Stretching zero-point energy of bromoborane

Consider the 3 bonds of bromoborane (SMILES BBr), leaving out all other motion: 1 is B–Br (1.904 Å, a = 1.53 Å⁻¹); 2 and 3 are B–H (1.182 Å, a = 1.68 Å⁻¹). With Δrᵢ a bond's extension and aᵢ its Morse parameter, let xᵢ = aᵢΔrᵢ ∈ ℝ, pᵢ = −i∂/∂xᵢ and yᵢ = 1 − exp(−xᵢ). Wilson's kinetic matrix and B3LYP/def2-TZVPP force constants, rounded and without couplings under 0.4%, give symmetric matrices g and f. In cm⁻¹, H = p·gp + y·fy, with

p·gp = 4.08p₁² + 51.5(p₂² + p₃²) − 3.7(p₁p₂ + p₁p₃) − 4.9p₂p₃,
y·fy = 32600y₁² + 35300(y₂² + y₃²) + 1500(y₁y₂ + y₁y₃) + 380y₂y₃.

Bound its lowest eigenvalue E. All claims are about this model, not about experiment.

Bounds, including any figure marked "at least", are rounded outwards (lower ones down, upper ones up); within lower bounds, ε and d·η/2 are rounded up, and the bonds' energies down, while the full N is shrunk slightly. The percentages below come from the printed numbers.

Uncoupled, each bond would be a Morse oscillator with energy √(gᵢᵢfᵢᵢ) − gᵢᵢ/4, in all 363.683 + 2·1335.439 = 3034.561. Since |2gᵢⱼpᵢpⱼ| ≤ ε(gᵢᵢpᵢ² + gⱼⱼpⱼ²) for ε = |gᵢⱼ|/√(gᵢᵢgⱼⱼ), and likewise for f, paying for the cross terms leaves the shares (0.744, 0.824, 0.824) of the gᵢᵢ and (0.954, 0.971, 0.971) of the fᵢᵢ. So E ≥ 306.49 + 2·1195.43 = 2697.35, and with one quantum in bond 1 the next level is at least 3305.79.

Completing a square with any vector field F(x) gives p·gp ≥ div F − F·g⁻¹F. Take F = N(y − η) for a matrix N with diagonal d, so that div F = Σdᵢ(1 − yᵢ), and put η = f⁻¹d/2. What remains is a quadratic form, and

E ≥ tr N − d·η/2 whenever f − Nᵀg⁻¹N ⪰ 0.

For N = diag(287.9, 1272.4, 1272.4) that matrix has the pivots 11600, 2550, 0.104, and E ≥ 2832.7 − 23.24. The choice N = √(gf) makes the matrix vanish. Its trace is half the sum of the harmonic frequencies 716.7, 2638.1, 2752.6, which before their rounding is at least 3053.657. It has d = (359.43, 1347.12, 1347.12) and η = (0.00464, 0.0189, 0.0189), whose unrounded values give d·η/2 ≤ 26.270. A rounded version that passes the test exactly is N = [359.42, −37.32, −37.32; −14.02, 1347.11, −29.18; −14.02, −29.18, 1347.11], which gives 3027.371.

From above, take the product of exp(−bᵢ(1 − mᵢ)xᵢ + bᵢyᵢ), with b = (89.39, 26.18, 26.18) and means ⟨y⟩ = m = (0.00472, 0.0189, 0.0189). Its energy is 1504.28 (kinetic) + 1504.36 (variances) + 26.35 (m·fm). Ritz's method multiplies it by polynomials in y. Each distance below is to the best opposite bound, 3027.41274 or 3027.41350, relative to the anharmonic correction 26.270.

method | bound | distance | time
N diagonal | ≥ 2809.46 | 830% | 20 ms
N full (9 entries) | ≥ 3027.387 | 0.10% | 1 ms
degree 0 (1 function) | ≤ 3035.0 | 29% | 20 ms
degree 2 (10 functions) | ≤ 3027.56 | 0.56% | 20 ms
degree 4 (35 functions) | ≤ 3027.4154 | 0.010% | 20 ms
degree 6 (84 functions) | ≤ 3027.41350 | 0.0029% | 30 ms

Temple's inequality, with the variance 0.2091 at degree 6 and the next level's bound 3305.79, gives E ≥ 3027.41274. That beats the full N. So 3027.41274 ≤ E ≤ 3027.41350 for bromoborane, and the uncoupled value is too high by at least 7.1.

Forcing some entries of N to zero, and maximizing its trace again, shows what the 2 kinds of pair with the largest |NᵢⱼNⱼᵢ| are worth; the loss is the fall in the lower bound. Couplings are relative to the geometric mean of the diagonal, and the correlation of the y's is the Ritz state's.

pairs | bonds | in g | in f | correlation | loss
(2,3) | B–H, B–H | −0.048 | 0.005 | −0.026 | 57
(1,2) (1,3) | B–Br, B–H | −0.128 | 0.022 | −0.063 | 110

For other masses, recalculate the full N, and the Ritz value at degree 6 with b and m adapted to the new g. A deuteron on bond 2 makes g₂₂ = 27.91 and 2674.936 ≤ E ≤ 2674.969.

Gaps and ratios use the printed bounds unless stated. Intermediate decimals and uncertified values are each rounded from full precision. The final lower bound is from Temple's inequality. The rounded N that is printed proves less.